Bound states of a waveguide link with two leads

· · · · · A · ·
· B C · D E F G
· H I J K L · ·
M N O P Q R S ·
↓ · T U · · · ·
· · ↓ · · · · ·

The lettered columns are 2, 2, 2, 2, 2, 1, 1 and 2 wide, and the rows, from the top, 1, 2, 1, 1 and 2 high. Each arrow continues its row or column to infinity. With hard walls, bound the eigenvalues λₙ of −∇² below the continuum.

Bounds are rounded outwards (lower ones down, upper ones up). Gaps and binding energies come from the printed numbers.

The leads are 2 wide, so the continuum's edge is π²/4 = 2.467401. Hersch's method gives each shared border its own number p, and adds p∫ψ² over that border to the energy on one side and −p∫ψ² on the other, which changes nothing in total. Each piece then separates into intervals with these Robin coefficients at their ends (∞ at walls), and λ₁ is at least the lowest piece's level. The table gives each interval's two coefficients and its ground state, with rounded constants and coordinates measured within the piece, and adds up the exact levels, each rounded down.

piece | x ends: ground state | y ends: ground state | level ≥
A | (∞, ∞): sin(πx) | (−3.02, ∞): sinh(3.01(1−y)) | 9.869 − 9.032 = 0.837
B | (∞, −0.23): sin(0.603x) | (−0.17, ∞): sin(0.659(2−y)) | 0.363 + 0.434 = 0.797
C | (0.23, ∞): sin(0.909(2−x)) | (−0.52, ∞): sinh(0.174(2−y)) | 0.826 − 0.031 = 0.795
D | (∞, 0.51): sin(1.02x) | (−0.65, ∞): sinh(0.489(2−y)) | 1.035 − 0.239 = 0.796
E | (−0.51, 1.29): sin(0.311(1−x) + 0.24) | (0.32, 3.02): sin(0.834(2−y) + 0.27) | 0.096 + 0.695 = 0.791
F | (−1.29, 1.31): sinh(1.29(1−x) + 2.4) | (∞, ∞): sin(πy/2) | −1.660 + 2.467 = 0.807
G | (−1.31, ∞): sinh(1.30(2−x)) | (∞, ∞): sin(πy/2) | −1.678 + 2.467 = 0.789
H | (∞, −0.32): sin(0.501x) | (0.41, 0.17): cos(0.736y − 0.51) | 0.251 + 0.541 = 0.792
I | (0.32, 0.68): cos(0.640x − 0.46) | (−0.05, 0.52): cos(0.618y + 0.081) | 0.409 + 0.382 = 0.791
J | (−0.68, 0.1): cosh(0.737(2−x) + 0.14) | (−0.51, ∞): sin(1.15(1−y)) | −0.543 + 1.333 = 0.790
K | (−0.1, 0.82): sin(0.430(2−x) + 0.48) | (0.07, 0.65): cos(0.782y − 0.089) | 0.184 + 0.612 = 0.796
L | (−0.82, ∞): sin(0.722(1−x)) | (0.95, −0.32): sin(0.518y + 0.50) | 0.520 + 0.268 = 0.788
M | (∞, −1.92): sinh(1.92x) | (1.29, ∞): sin(2.12(1−y)) | −3.680 + 4.485 = 0.805
N | (1.92, −0.9): sinh(0.880x + 0.50) | (∞, −0.41): sin(1.26y) | −0.776 + 1.575 = 0.799
O | (0.9, 0.21): cos(0.637x − 0.96) | (0.37, 0.05): cos(0.619y − 0.54) | 0.405 + 0.383 = 0.788
P | (−0.21, 1.23): sin(0.384(2−x) + 0.30) | (0.2, 0.51): cos(0.807y − 0.24) | 0.147 + 0.650 = 0.797
Q | (−1.23, 0.44): cosh(1.24(2−x) + 0.37) | (∞, −0.07): sin(1.52y) | −1.534 + 2.325 = 0.791
R | (−0.44, 3.02): sin(0.811(1−x) + 0.26) | (∞, −0.95): sin(0.385y) | 0.658 + 0.148 = 0.806
S | (−3.02, ∞): sinh(3.01(1−x)) | (∞, ∞): sin(πy) | −9.032 + 9.869 = 0.837
T | (∞, 0.2): sin(0.895x) | (1.29, −0.37): sinh(0.104y + 0.080) | 0.801 − 0.011 = 0.790
U | (−0.2, ∞): sin(0.632(2−x)) | (∞, −0.2): sin(0.632y) | 0.399 + 0.399 = 0.798

The leads at M and T, with p = −1.29, have π²/4 − 1.29² ≥ 0.803. So λ₁ ≥ 0.788.

Cutting off a lead 1.5 widths down with a Robin wall of coefficient κ leaves a tail that costs at least its threshold minus κ². So λₙ is at least the smaller of that and the cut region's n-th level, which finite elements bound by Lehmann–Goerisch. The same functions, with tails that decay at the rate κ, give upper bounds. Binding is the edge minus the upper bound.

n | κ | lower | upper | binding/edge | gap/binding
1 | 1.257 | 0.886461 | 0.886472 | 64.1% | 0.00070%
2 | 1.062 | 1.33828 | 1.33834 | 45.8% | 0.0053%
3 | 1.009 | 1.44771 | 1.44773 | 41.3% | 0.0020%
4 | 0.415 | 2.29499 | 2.29511 | 6.98% | 0.070%

Neumann cuts at the arrows' tails leave level 5 at or above 2.510, so exactly four levels lie below the edge. The maps give the trial probabilities in percent (uncertified), with the sign of ψ, or ± where both signs matter.

n = 1, with under 1% in the leads:
 ·  ·  ·  ·  · <1  ·  ·
 ·  6  9  · <1 <1 <1 <1
 ·  7 18  3 <1 <1  ·  ·
<1  2 20 11 <1 <1 <1  ·
 ·  · 14 10  ·  ·  ·  ·

n = 2, with under 1% in the leads:
  ·   ·   ·   ·   ·  <1   ·   ·
  · +13 +12   ·  −7  −3  <1  <1
  · +10  +7  −3  −9  −2   ·   ·
 <1  +2  ±3  −9  −3  <1  <1   ·
  ·   ·  −7 −10   ·   ·   ·   ·

n = 3, with under 1% in the leads:
  ·   ·   ·   ·   ·  <1   ·   ·
  ·  +4  +3   · +26 +13  +2  <1
  ·  +3  +1  <1 +21  +5   ·   ·
 <1  +1  −2  −2  +5  +1  <1   ·
  ·   ·  −6  −5   ·   ·   ·   ·

n = 4, with 15% in the leads:
  ·   ·   ·   ·   ·  <1   ·   ·
  ·  <1  <1   ·  +4  +6  +3  +1
  ·  <1  −1 −10  −4  <1   ·   ·
 <1  <1  ±2 −18  −4  <1  <1   ·
  ·   · +28  ±4   ·   ·   ·   ·